Low levels of a charge with two screening lengths, bounded by tangent power laws

In the continuum in three dimensions, H = −½∇² + V(r) in atomic units, with V(r) = −(30e^(−r) + 2e^(−10r))/r. A level (n,ℓ) has n radial nodes and angular momentum ℓ. Bound (0,0), (0,1), (1,0), (0,2), (0,3), (2,0), (1,2), (2,1) and (1,3), with errors relative to each level's binding energy.

Bounds are rounded outwards (lower ones down, upper ones up). Errors and gaps come from the printed numbers.

Here V′ = 30(1 + r)e^(−r)/r² + 2(1 + 10r)e^(−10r)/r² is positive, and V″ = −30(2 + 2r + r²)e^(−r)/r³ − 4(1 + 10r + 50r²)e^(−10r)/r³. If V is a convex function of h(r), each tangent c + a h lies below V and bounds every level from below, by min–max. Concavity gives upper bounds. Any contact radius t is valid. The tables round the best t, and give the tangent's a and c, the level in the potential a h, and the bound that results. Errors are measured from the middle of the node count's intervals, in the last table.

For h = −1/r, rV″ + 2V′ = −30e^(−r) − 200e^(−10r) is negative, so V is concave in h. Then a = (30 + 30t)e^(−t) + (2 + 20t)e^(−10t) and c = 30e^(−t) + 20e^(−10t). The Coulomb levels give E ≤ c − 0.5a²/N², with N = n + ℓ + 1. This is best where t³V′ = 30t(1 + t)e^(−t) + 2t(1 + 10t)e^(−10t) equals N².
level | N | t | a | c | level of a h | upper | error
(0,0) | 1 | 0.031 | 31.9075 | 43.75 | −509.04 | −465.2 | 0.29%
(0,1) | 2 | 0.129 | 31.0316 | 31.875 | −120.370 | −88.4 | 1.5%
(1,0) | 2 | 0.129 | 31.0316 | 31.875 | −120.370 | −88.4 | 3.0%
(0,2) | 3 | 0.31 | 29.194 | 22.904 | −47.349 | −24.44 | 3.2%
(0,3) | 4 | 0.61 | 26.275696 | 16.345383 | −21.575381 | −5.22 | 11%
(2,0) | 3 | 0.31 | 29.194 | 22.90 | −47.35 | −24.4 | 11%
(1,2) | 4 | 0.61 | 26.275696 | 16.345383 | −21.575381 | −5.22 | 25%
(2,1) | 4 | 0.61 | 26.275696 | 16.345383 | −21.575381 | −5.22 | 32%
No tangent was found that puts (1,3) appreciably below the threshold.

From below, V ≥ −32/r gives E ≥ −512/N²: −512 for (0,0), −128.0 for (0,1), −128.0 for (1,0), −56.9 for (0,2), −32.0 for (0,3), −56.9 for (2,0), −32.0 for (1,2), −32.0 for (2,1) and −20.5 for (1,3).

A validated node count gives the true levels. They are shown with the gap between the best bounds above (or the threshold, for want of an upper one), the uncertified mean radius, and the local power 1 + rV″/V′ there:
level | E between | envelope gap | ⟨r⟩ | power
(0,0) | −466.57 and −466.56 | 10% | 0.0471 | −1.01
(0,1) | −89.73 and −89.72 | 44% | 0.162 | −1.06
(1,0) | −91.18 and −91.17 | 43% | 0.193 | −1.07
(0,2) | −25.257 and −25.256 | 129% | 0.362 | −1.12
(0,3) | −5.897 and −5.896 | 454% | 0.701 | −1.29
(2,0) | −27.30 and −27.29 | 119% | 0.456 | −1.16
(1,2) | −6.948 and −6.947 | 385% | 0.806 | −1.36
(2,1) | −7.718 and −7.717 | 347% | 0.862 | −1.40
(1,3) | −0.3801 and −0.3800 | 5390% | 1.69 | −2.06

Of the eight steps between these levels in order of energy, the envelopes prove (0,0) < (1,0) and (0,1) < (2,0). Concavity in −1/r itself (Baumgartner–Grosse–Martin) puts (1,0) below (0,1), (1,2) below (0,3) and (2,1) below (1,2), in fact by 1.5, 1.1 and 0.77.